The 1⁻ sectors of a biexciton of mass ratio 10

Two holes (1, 2) of charge +1 and mass 10 and two electrons (3, 4) of charge −1 and mass 1 move in continuous three-dimensional space, with H = Σ pᵢ²/2mᵢ + Σᵢ<ⱼ qᵢqⱼ/rᵢⱼ, ħ = 1 and zero total momentum. The orbital function has L = 1 and odd parity. A sector is named by its signs under exchange of the holes and of the electrons, +1 for a spin singlet and −1 for a triplet. Where does each sector's continuum start, and can levels be proved to lie below it?

Bounds are rounded outwards (lower ones down, upper ones up). Binding energies and percentages come from the printed trial energies and the exact thresholds, and are rounded down.

A trial energy proves binding if it's below the lowest breakup that the sector's symmetry allows. An exciton has the reduced mass 10/11, levels at (−5/11)/n², and ⟨r⟩ = 1.65 in 1s. Two 1s excitons need a relative angular momentum ℓ = 1. Exchanging both the holes and the electrons swaps them, so the product of the signs must be (−1)^ℓ = −1. Excitons in different states can be combined with any signs. A verified local energy (Barta) puts the trion with two holes above −0.5033 and that with two electrons above −0.4800, which is higher than any threshold below.

The trial functions are sums of 1, 4, 12, 35, 100 and 300 correlated Gaussians times a vector, projected on each sector, optimized under a growing cap on their widths and evaluated in ball arithmetic. A last basis of 450 is optimized for four levels. Mean distances are uncertified.

Sector (+1, +1): the signs' product is +1, and the threshold is 1s + 2s, at (−5/11)(1 + 1/4) = −25/44 ≈ −0.56818.
Upper bounds: −0.53739, −0.60563, −0.63069, −0.63639, −0.63689, −0.63693 (51 s).
Four Ritz values: −0.63692, −0.60125, −0.57888, −0.56814.
At least three levels are bound, by at least 0.0687, 0.0330 and 0.0106. The lowest trial energy is 12.0% below the threshold. Its lowest trial state has ⟨r⟩ = 4.08 (hole–hole), 3.70 (hole–electron) and 4.36 (electron–electron).

Sector (+1, −1): the signs' product is −1, and the threshold is 1s + 1s, at (−5/11)(1 + 1) = −10/11 ≈ −0.90909.
Upper bounds: −0.81736, −0.90136, −0.90748, −0.90869, −0.90901, −0.90905 (24 s).
Four Ritz values: −0.90907, −0.90903, −0.90896, −0.90884.
The best, −0.90907, isn't below the threshold, which neither proves nor excludes binding.

Sector (−1, +1): the signs' product is −1, and the threshold is 1s + 1s, at (−5/11)(1 + 1) = −10/11 ≈ −0.90909.
Upper bounds: −0.83574, −0.91217, −0.92920, −0.93156, −0.93173, −0.93174 (51 s).
Four Ritz values: −0.93174, −0.90905, −0.90899, −0.90886.
At least one level is bound, by at least 0.0226. The lowest trial energy is 2.49% below the threshold. Its lowest trial state has ⟨r⟩ = 2.91 (hole–hole), 2.38 (hole–electron) and 3.34 (electron–electron).

Sector (−1, −1): the signs' product is +1, and the threshold is 1s + 2s, at (−5/11)(1 + 1/4) = −25/44 ≈ −0.56818.
Upper bounds: −0.51744, −0.57882, −0.58765, −0.58939, −0.58958, −0.58959 (26 s).
Four Ritz values: −0.58958, −0.56814, −0.56812, −0.56806.
At least one level is bound, by at least 0.0214. The lowest trial energy is 3.76% below the threshold. Its lowest trial state has ⟨r⟩ = 3.56 (hole–hole), 4.82 (hole–electron) and 7.56 (electron–electron).

The trial energies for (+1, +1) and (−1, −1) lie above two 1s excitons, at −10/11, and would prove nothing without the symmetry argument.